Building the Kantorovich potential of four electrons on 6 sites of a triangular lattice

A finite lattice model has four electrons, at most two per site. Along two unit vectors at 60°, the sites are A (2,0), B (0,2), C (1,2), D (2,2), E (0,3), F (1,3). The softened Coulomb pair energy 200/√(r² + 1) is rounded to w = 141, 100, 89, 71 at squared distances r² = 1, 3, 4, 7. A pair on one site has w = 200. The mean occupations are ρ = A 0.3, B 1.9, C 0.6, D 0.3, E 0.6, F 0.3. A plan is a mixture of configurations (lists of occupied sites) with these means, and V is the least mean repulsion of any plan. No quantum state with these occupations has less.

The pair energies are
    A   B   C   D   E   F
A 200  89 100  89  71  71
B     200 141  89 141 100
C         200 141 141 141
D             200 100 141
E                 200 141
F                     200

Given any potential u on the sites, call a configuration's repulsion minus its sum of u its net energy. If c is the lowest of the 90 net energies, averaging gives V ≥ c + Σ u_i ρ_i. Start from u = 0. The lowest configurations are ABDE, ABDF, so V ≥ c = 89 + 89 + 71 + 89 + 141 + 100 = 579.

If every lowest configuration has at most k electrons in a set S, but ρ(S) > k, raising u on S by δ gains δ(ρ(S) − k), until a fuller configuration ties. Each step scans many sets for an S with a large gain. It lists the configurations that are lowest, then one that ties with them soonest and its present net energy.
1. S = BCE has ρ = 3.1 but gets at most 2 from ABDE, ABDF. ABCE has 3 there, at 683, so δ = 104. Now u = (0, 104, 104, 0, 104, 0), c = 371, V ≥ 693.4.
2. S = BCDF has ρ = 3.1 but gets 2 from ABCE, ABDE. BBCD has 4 there, at 801 − 104 − 104 − 104 = 489, so δ = 118/2 = 59. Now u = (0, 163, 163, 59, 104, 59), c = 253, V ≥ 758.3.
3. S = BE has ρ = 2.5 but gets 2 from ABCE, ABDE, BBCD. BBDE has 3 there, at 760 − 163 − 163 − 59 − 104 = 271, so δ = 18. Now u = (0, 181, 163, 59, 122, 59), c = 217, V ≥ 767.3.
4. S = BCEF has ρ = 3.4 but gets at most 3 from ABCE, ABDE, BBCD, BBDE. BBCF has 4 there, at 823 − 181 − 181 − 163 − 59 = 239, so δ = 22. Now u = (0, 203, 185, 59, 144, 81), c = 151, V ≥ 776.1.
5. S = AB has ρ = 2.2 but gets 2 from ABCE, BBCD, BBCF, BBDE. ABBF has 3 there, at 649 − 203 − 203 − 81 = 162, so δ = 11. Now u = (11, 214, 185, 59, 144, 81), c = 129, V ≥ 778.3.
6. S = BCE has ρ = 3.1 but gets at most 3 from ABBF, ABCE, BBCD, BBCF, BBDE. BBCE has 4 there, at 905 − 214 − 214 − 185 − 144 = 148, so δ = 19. Now u = (11, 233, 204, 59, 163, 81), c = 72, V ≥ 780.2.
7. S = ABEF has ρ = 3.1 but gets at most 3 from ABCE, BBCD, BBCE, BBCF, BBDE. ABBE has 4 there, at 731 − 11 − 233 − 233 − 163 = 91, so δ = 19. Now u = (30, 252, 204, 59, 182, 100), c = 15, V ≥ 782.1.
8. S = ABCD has ρ = 3.1 but gets 3 from ABBE, ABBF, ABCE, BBCE, BBCF, BBDE. ABBC has 4 there, at 760 − 30 − 252 − 252 − 204 = 22, so δ = 7. Now u = (37, 259, 211, 66, 182, 100), c = −6, V ≥ 782.8.

The lowest configurations can now be mixed into ρ, and such a plan attains the bound:
probability | configuration | repulsion | sum of u
0.3 | BBDE | 200 + 89 + 141 + 89 + 141 + 100 = 760 | 766
0.2 | BBCE | 200 + 141 + 141 + 141 + 141 + 141 = 905 | 911
0.2 | BBCF | 200 + 141 + 100 + 141 + 100 + 141 = 823 | 829
0.1 | ABBC | 89 + 89 + 100 + 200 + 141 + 141 = 760 | 766
0.1 | ABBF | 89 + 89 + 71 + 200 + 100 + 100 = 649 | 655
0.1 | ABCE | 89 + 100 + 71 + 141 + 141 + 141 = 683 | 689
Hence V = 0.3·760 + 0.2·905 + 0.2·823 + 0.1·760 + 0.1·649 + 0.1·683 = 782.8, which is 359.91 below the mean field, ½Σ_ij w_ij ρ_i ρ_j = 1142.71. Relative to that 359.91, the gap was 57% initially, 6.8% after step 2, 1.9% after step 4, 0.72% after step 6 and 0.19% after step 7.

A state with this density exceeds V by its mean net energy above c. The next configurations are BBCD (12 above), BBEF (29 above), ABBD (30 above), BBCC (30 above), ABCF (41 above) and ABDE (41 above), which ties with three others. So any state with this density, quantum or classical, whose repulsion is at most 784 has at least 90% of its probability on the seven lowest ones.